Delsarte–Yudin bounds for 64 particles on the sphere S³ with the inverse-cube repulsion 1/r³

N = 64 classical particles lie on the unit sphere in ℝ⁴, and r is the chord between two. The energy E sums 1/r³ over all 2016 pairs, and E₀ is its minimum.

Bounds are rounded outwards (lower ones down, upper ones up). Gaps come from the printed bounds, and shares of the gap are rounded so that they add up.

With t = x·y = 1 − r²/2, a pair has f(t) = 1/(2 − 2t)^(3/2). The zonal polynomials of S³ are P₁ = t, P₂ = (4t² − 1)/3, P₃ = 2t³ − t, P₄ = (16t⁴ − 12t² + 1)/5, P₅ = (16t⁵ − 16t³ + 3t)/3, P₆ = (64t⁶ − 80t⁴ + 24t² − 1)/7, P₇ = 16t⁷ − 24t⁵ + 10t³ − t, … By the addition theorem, each structure factor S_k = 1 + (1/32) Σ_pairs P_k(t) is a sum of squares. For h = Σ c_k P_k,
E = 2048 c₀ − 32 h(1) + Σ_pairs (f − h) + 32 Σ_(k≥1) c_k S_k,
so E₀ ≥ 2048 c₀ − 32 h(1) if h ≤ f and c₁, c₂, … ≥ 0.

Where should h touch f? The uniform moments are ⟨t^j⟩ = 0, 1/4, 0, 1/8, 0, 5/64, 0, 7/128, 0, … If S₁ to S_m vanished, a particle's 63 partners would have Σ t^j = 64⟨t^j⟩ − 1 = −1, 15, −1, 7, −1, 4, −1, 5/2, −1, … up to j = m. Rule m, the Gauss or Radau quadrature for these sums, puts w partners at each root t of a polynomial. As f's derivatives are nonnegative, its Hermite interpolant there is an h ≤ f. Each has c_k ≥ 0, and proves E₀ ≥ 32 Σ w f. The last column is the rule's own 1 + Σ w P_(m+1)(t), which no real configuration can make negative. All entries are calculated from the unrounded t and w.
m | polynomial | t (w) | f(t) | lower bound | S_(m+1)
1 | 63t + 1 | −0.016 (63) | 0.3453 | 696 | −20
2 | (t + 1)(31t − 7) | −1 (12.42), 7/31 (50.58) | 0.1250, 0.5190 | 889 | −22
3 | 59t² + 3t − 14 | −0.513 (30.88), 0.462 (32.12) | 0.1899, 0.8968 | 1109 | −11
4 | (t + 1)(42t² − 11t − 7) | −1 (4.35), −0.298 (34.38), 0.560 (24.27) | 0.1250, 0.2391, 1.210 | 1220 | −11
5 | 50t³ + 6t² − 23t − 1 | −0.720 (15), −0.043 (30.69), 0.643 (17.3) | 0.1567, 0.3318, 1.660 | 1320.1 | −6.2
6 | (t + 1)(88t³ − 18t² − 33t + 3) | −1 (1.94), −0.565 (19.64), 0.088 (27.28), 0.681 (14.14) | 0.1250, 0.1805, 0.4063, 1.966 | 1365.4 | −5.5
7 | 136t⁴ + 40t³ − 87t² − 15t + 6 | −0.828 (7.61), −0.374 (20.66), 0.201 (22.79), 0.707 (11.94) | 0.1430, 0.2195, 0.4954, 2.227 | 1392.1 | −1.9
8 | (t + 1)(80t⁴ + 8t³ − 48t² − 3t + 3) | −1 (0.8), −0.746 (9.77), −0.301 (19.94), 0.235 (21.07), 0.712 (11.42) | 0.1250, 0.1532, 0.2384, 0.5280, 2.292 | 1397.1 | 1.9
At m = 9, 48t⁵ + 80t⁴ − 16t³ − 48t² − 3t + 3 has a root outside (−1, 1). Rule 8 has S₁₀ = 7.8, S₁₁ = −1.9, S₁₂ = −1.8, S₁₃ = 0.86, S₁₄ = 1.5.

For an explicit h of degree 6, round the nodes to −1, −0.6, −0.6, 0.1, 0.1, 0.7, 0.7 (doubled where h is tangent). Calculated unrounded and shown to 4 decimals, f's divided differences are
order 0: 0.125, 0.1747, 0.1747, 0.4141, 0.4141, 2.1517, 2.1517
order 1: 0.1242, 0.1638, 0.342, 0.6901, 2.896, 10.7583
order 2: 0.0989, 0.2546, 0.4974, 3.6763, 13.1039
order 3: 0.1416, 0.3468, 2.4454, 15.7126
order 4: 0.1866, 1.6143, 10.2055
order 5: 0.8398, 6.6087
order 6: 3.3934
h = 0.125 + 0.1242(t + 1) + 0.0989(t + 1)(t + 0.6) + 0.1416(t + 1)(t + 0.6)² + 0.1866(t + 1)(t + 0.6)²(t − 0.1) + 0.8398(t + 1)(t + 0.6)²(t − 0.1)² + 3.3934(t + 1)(t + 0.6)²(t − 0.1)²(t − 0.7)
= 0.3473 + 0.6402t + 0.3615t² − 0.9643t³ + 0.95t⁴ + 5.2513t⁵ + 3.3934t⁶
= 0.8215 + 1.799 P₁ + 2.2371 P₂ + 2.1435 P₃ + 1.6224 P₄ + 0.9846 P₅ + 0.3712 P₆.
Here f − h = (t + 1)(t + 0.6)²(t − 0.1)²(t − 0.7)² f⁽⁷⁾(ξ)/5040 ≥ 0, h(1) = 9.9793 and E₀ ≥ 1363.

Rule 8 violates S₁₁ ≥ 0. Linear programs go further, with h ≤ f proved in interval arithmetic.
degree | k > 8 held at S_k ≈ 0 | nearest shells t (w) with w ≥ 0.01, uncertified | lower bound | next S_k ≤ −0.002 (k ≤ 26) | seconds
11 | 11 | −0.289 (19.54), 0.238 (20.86), 0.713 (11.39) | 1397.45 | S₁₂ = −3.5 | 0.1
12 | 11, 12 | −0.197 (13.91), 0.252 (19.65), 0.714 (11.25) | 1398.34 | S₁₃ = −2.5 | 0.08
13 | 11, 12, 13 | −0.061 (9.68), 0.271 (17.62), 0.715 (11.12) | 1399.07 | S₁₄ = −1.7 | 0.1
14 | 11, 12, 13, 14 | 0.027 (9.65), 0.289 (15.41), 0.716 (11.03) | 1399.48 | S₁₅ = −0.068 | 0.09
26 | 11, 12, 13, 14, 18, 22, 23 | 0.037 (9.36), 0.29 (15.2), 0.716 (11.03) | 1399.50 | – | 0.1

The best of 1000 numerical descents has, numerically, 41 kinds of site, with t from −0.968 to 0.777. Its verified energy gives 1399.50 ≤ E₀ ≤ 1407.21. Relative to the upper bound, the gap is 51% at degree 1, 37% at 2, 21% at 3, 13% at 4, 6.2% at 5, 3.0% at 6, 1.1% at 7, 0.72% at 8, 0.69% at 11, 0.63% at 12, 0.58% at 13, 0.55% at 14 and 0.55% at 26.

Of the remaining gap of 7.71, Σ (f − h) supplies 53.3% (all shares are uncertified, and from unrounded values). Here the trial's pairs are assigned to the relaxed optimum's nearest shell in t, for the first 7 of 9:
r | partners, relaxed | partners, trial | share of gap
0.754 | 11.0 | 11.22 | 45.3%
1.191 | 15.2 | 14.81 | 7.2%
1.388 | 9.36 | 8.75 | 0.1%
1.515 | 0.78 | 3.69 | under 0.1%
1.641 | 15.9 | 12.22 | under 0.1%
1.787 | 1.34 | 5.03 | under 0.1%
1.840 | 5.23 | 2.41 | under 0.1%
The S_k supply 46.7%, with 12.7% from those that the next table leaves out. Forbidding P_k at degree 26 adds the last column to the relative gap. A 0 means zero within the solvers' tolerance.
k | c_k | relaxed S_k | trial S_k | share of gap | loss
1 | 1.97 | 0 | 7.3×10⁻⁶ | under 0.1% | 74%
2 | 2.54 | 0 | 0.00040 | 0.4% | 45%
6 | 0.865 | 0 | 0.010 | 3.7% | 5.3%
7 | 0.384 | 0 | 0.042 | 6.7% | 2.0%
8 | 0.102 | 0 | 0.23 | 9.7% | 0.15%
9 | 0 | 3.3 | 3.9 | 0% | 0
10 | 0 | 4.3 | 2.4 | 0% | 0
11 | 0.0283 | 0 | 0.45 | 5.3% | 0.076%
12 | 0.0408 | 0 | 0.49 | 8.2% | 0.12%

No slack term can exceed the gap, so a ground state has every r ≥ 0.39 (by interval bounds on the last f − h; the trial's least is 0.668) and S₁ ≤ 7.71/(32c₁) ≤ 0.13, or |Σx| ≤ 2.9.